A Schur complement for hard-core bosons on an open chain of four sites

The bonds ⟨ij⟩ are 1–2, 2–3, 3–4. N bosons, at most one to a site, have H = Σ [V nᵢnⱼ − t(bᵢ†bⱼ + bⱼ†bᵢ)]. Enclose the lowest eigenvalue E₀ for
  (a) N = 2; t = 1; V = −1 on 2–3 and 1 elsewhere
  (b) N = 2; t = 3; V = −2
  (c) N = 2; t = 1 on 2–3 and 2 elsewhere; V = −2 on 2–3 and 6 elsewhere
  (d) N = 2; t = 2 on 2–3 and 1 elsewhere; V = 8 on 2–3 and −4 elsewhere

Bounds, including intermediate ones, are rounded outwards (lower ones down, upper ones up). Percentages come from the rounded numbers as printed.

(a) No off-diagonal element is positive, so by Perron–Frobenius some ground state is nonnegative and has every symmetry. Up to the site permutation (1 4)(2 3), the amplitudes (with their weights) are ψ₁ on 1100 (2), ψ₂ on 1010 (2), ψ₃ on 1001 (1), ψ₄ on 0110 (1). The weight w counts the configurations that share an amplitude. H is symmetric for the squared norm Σ wψ², and ⟨H⟩ = Σ wψ(Hψ)/Σ wψ². On the amplitudes, H acts as
  (Hψ)₁ = ψ₁ − ψ₂
  (Hψ)₂ = −ψ₁ − ψ₃ − ψ₄
  (Hψ)₃ = −2ψ₂
  (Hψ)₄ = −2ψ₂ − ψ₄

Single out ψ₄, which has the lowest diagonal entry. Call its index a, and write Hₐₖ for the coefficient of ψₖ in (Hψ)ₐ. The block Q of the other amplitudes has no positive off-diagonal element. So for any positive vector u, it exceeds the diagonal matrix of the ratios dₖ = (Qu)ₖ/uₖ by a sum of squares. Eliminating those amplitudes then proves H ≥ E, if E is below every dₖ and Σₖ HₐₖHₖₐ/(dₖ − E) ≤ Hₐₐ − E. With u = (1, …, 1) the ratios are 0, −2, −2, and E = −3.07 passes:
  2/(−2 + 3.07) ≤ 1.8692 ≤ −1 + 3.07 = 2.07.

With u = (2, 6, 5) the ratios are −2, −7/6, −12/5, and E = −2.5 passes:
  2/(−7/6 + 2.5) ≤ 1.5000 ≤ −1 + 2.5 = 1.5.

For an upper bound, ψ = (3, 10, 8, 14) has Hψ = (−7, −25, −20, −34) and ⟨H⟩ = (−42 − 500 − 160 − 476)/(18 + 200 + 64 + 196) = −589/239 ≤ −2.4644. Second-order perturbation theory, Hₐₐ − Σₖ HₐₖHₖₐ/(Hₖₖ − Hₐₐ), gives −1 − 2 = −3, provably too low.

Hence −2.5 ≤ E₀ ≤ −2.4644, a gap of 2.4% of the trial energy's depth below the best unsymmetrized configuration (at −1). Numerically (uncertified) E₀ ≈ −2.4651, so the lower bound has 98% of the slack.

(b) Now
  (Hψ)₁ = −2ψ₁ − 3ψ₂
  (Hψ)₂ = −3ψ₁ − 3ψ₃ − 3ψ₄
  (Hψ)₃ = −6ψ₂
  (Hψ)₄ = −6ψ₂ − 2ψ₄

Single out ψ₁. With u = (27, 22, 30) the ratios are −52/9, −81/11, −37/5, and E = −7.44 passes:
  9/(−52/9 + 7.44) ≤ 5.4145 ≤ −2 + 7.44 = 5.44.

For an upper bound, ψ = (5, 9, 7, 10) has Hψ = (−37, −66, −54, −74) and ⟨H⟩ = (−370 − 1188 − 378 − 740)/(50 + 162 + 49 + 100) = −2676/361 ≤ −7.4127. Ignoring the degeneracy H₁₁ = H₄₄, second-order perturbation theory gives −2 − 9/2 = −6.5, provably too high.

Hence −7.44 ≤ E₀ ≤ −7.4127, a gap of 0.50% of the trial energy's depth below the best unsymmetrized configuration (at −2). Numerically E₀ ≈ −7.4144, so the lower bound has 94% of the slack.

(c) Now
  (Hψ)₁ = 6ψ₁ − ψ₂
  (Hψ)₂ = −ψ₁ − 2ψ₃ − 2ψ₄
  (Hψ)₃ = −4ψ₂
  (Hψ)₄ = −4ψ₂ − 2ψ₄

Single out ψ₄. With u = (1, …, 1) the ratios are 5, −3, −4, and E = −5.43 passes:
  8/(−3 + 5.43) ≤ 3.2922 ≤ −2 + 5.43 = 3.43.

With u = (1, 7, 6) the ratios are −1, −13/7, −14/3, and E = −4.76 passes:
  8/(−13/7 + 4.76) ≤ 2.7560 ≤ −2 + 4.76 = 2.76.

For an upper bound, ψ = (1, 11, 9, 16) has Hψ = (−5, −51, −44, −76) and ⟨H⟩ = (−10 − 1122 − 396 − 1216)/(2 + 242 + 81 + 256) = −392/83 ≤ −4.7228. Second-order perturbation theory gives −2 − 4 = −6, provably too low.

Hence −4.76 ≤ E₀ ≤ −4.7228, a gap of 1.4% of the trial energy's depth below the best unsymmetrized configuration (at −2). Numerically E₀ ≈ −4.7238, so the lower bound has 97% of the slack.

(d) Now
  (Hψ)₁ = −4ψ₁ − 2ψ₂
  (Hψ)₂ = −2ψ₁ − ψ₃ − ψ₄
  (Hψ)₃ = −2ψ₂
  (Hψ)₄ = −2ψ₂ + 8ψ₄

Single out ψ₁. With u = (1, …, 1) the ratios are −2, −2, 6, and E = −5.24 passes:
  4/(−2 + 5.24) ≤ 1.2346 ≤ −4 + 5.24 = 1.24.

With u = (2, 1, 1) the ratios are −1, −4, 4, and E = −5 passes:
  4/(−1 + 5) ≤ 1.0000 ≤ −4 + 5 = 1.

For an upper bound, ψ = (15, 7, 3, 1) has Hψ = (−74, −34, −14, −6) and ⟨H⟩ = (−2220 − 476 − 42 − 6)/(450 + 98 + 9 + 1) = −1372/279 ≤ −4.9175. Second-order perturbation theory gives −4 − 1 = −5, within the bounds.

Hence −5 ≤ E₀ ≤ −4.9175, a gap of 9.0% of the trial energy's depth below the best unsymmetrized configuration (at −4). Numerically E₀ ≈ −4.9181, so the lower bound has over 99% of the slack.